Three lower bounds compared for a cosine potential between two walls

A particle on 0 < θ < π, with ψ = 0 at both ends, has H = −d²/dθ² + V with V = −cos 2θ (ħ²/2m = 1). E₀ is its lowest energy. Bound E₀ by a solvable potential, by a factorization and by Temple's inequality.

Bounds are rounded outwards (lower ones down, upper ones up), and energy variances are rounded up. Gaps, percentages and ratios of misses come from the rounded numbers as printed.

Writing ψ = f(θ) sin θ turns H into −∇² + V on f, where ∇²f = f″ + 2f′ cot θ, with weight sin²θ, and V gains the constant 1. With c = cos θ ∈ [−1, 1] and the constant 1 included, V = 2 − 2c².

Without V, level n is n(n + 2). Since
  V = 2 − 2c² = 2(1 − c²) ≥ 0
min–max gives E₀ ≥ 0.

For real W(θ), integrating ‖f′ + Wf‖² by parts gives H = A†A + U, with A = d/dθ + W and U = V + div W − W², where div W = W′ + 2W cot θ. As A†A ≥ 0, E₀ ≥ inf U, and a number lies under U if the difference can be written with no negative term. With W = ac sin θ, U = a²c⁴ + (−a² + 4a − 2)c² + 2 − a, and inf U is largest near a = 0.527. For W = (13c/25) sin θ,
  div W = 52c²/25 − 13/25 and W² = 169c²/625 − 169c⁴/625
  U = 169c⁴/625 − 119c²/625 + 37/25
  U − 723/500 = 169c⁴/625 − 119c²/625 + 17/500 = (833/3125)(c² − 5/14)² + 12c⁴/3125 ≥ 0
so E₀ ≥ 723/500 = 1.446.

Let E₁ be the next level. Without V, level n is n(n + 2). Since
  V = 2 − 2c² = 2(1 − c²) ≥ 0
min–max gives E₁ ≥ 3. If E₁ ≥ ρ, then (H − E₀)(H − ρ) ≥ 0, so a state of mean energy η < ρ and variance σ² gives Temple's bounds η − σ²/(ρ − η) ≤ E₀ ≤ η.

For f = 1 + 4c²/15, (H − 1)f = −8c⁴/15 + 2c²/5 + 7/15. Averaging over the normalized measure, ⟨cⁿ⁺²⟩/⟨cⁿ⟩ = (n + 1)/(n + 4) and odd moments vanish, so ⟨c²⟩ = 1/4, ⟨c⁴⟩ = 1/8, ⟨c⁶⟩ = 5/64 and ⟨c⁸⟩ = 7/128. Then
  ‖f‖² = ⟨16c⁴/225 + 8c²/15 + 1⟩ = 2/225 + 2/15 + 1 = 257/225
  (f, (H − 1)f) = ⟨−32c⁶/225 − 32c⁴/75 + 118c²/225 + 7/15⟩ = −1/90 − 4/75 + 59/450 + 7/15 = 8/15
  ‖(H − 1)f‖² = ⟨64c⁸/225 − 32c⁶/75 − 76c⁴/225 + 28c²/75 + 49/225⟩ = 7/450 − 1/30 − 19/450 + 7/75 + 49/225 = 113/450
so η = 1 + (8/15)/(257/225) = 377/257 and σ² = (113/450)/(257/225) − (120/257)² < 0.00183. Thus E₀ ≥ 377/257 − 0.00183/(3 − 377/257) > 1.46573.

So 1.46573 ≤ E₀ ≤ 1.46693, a gap of 0.049% of the zero-point energy (2.47). Numerically (uncertified) E₀ ≈ 1.466767. On the same scale the lower bounds 0.00000, 1.44600 and 1.46573 miss it by 59%, 0.84% and 0.042%, and the upper by 0.0066%. Here Temple's inequality comes 0.020767/0.001037 ≈ 20 times closer than the factorization.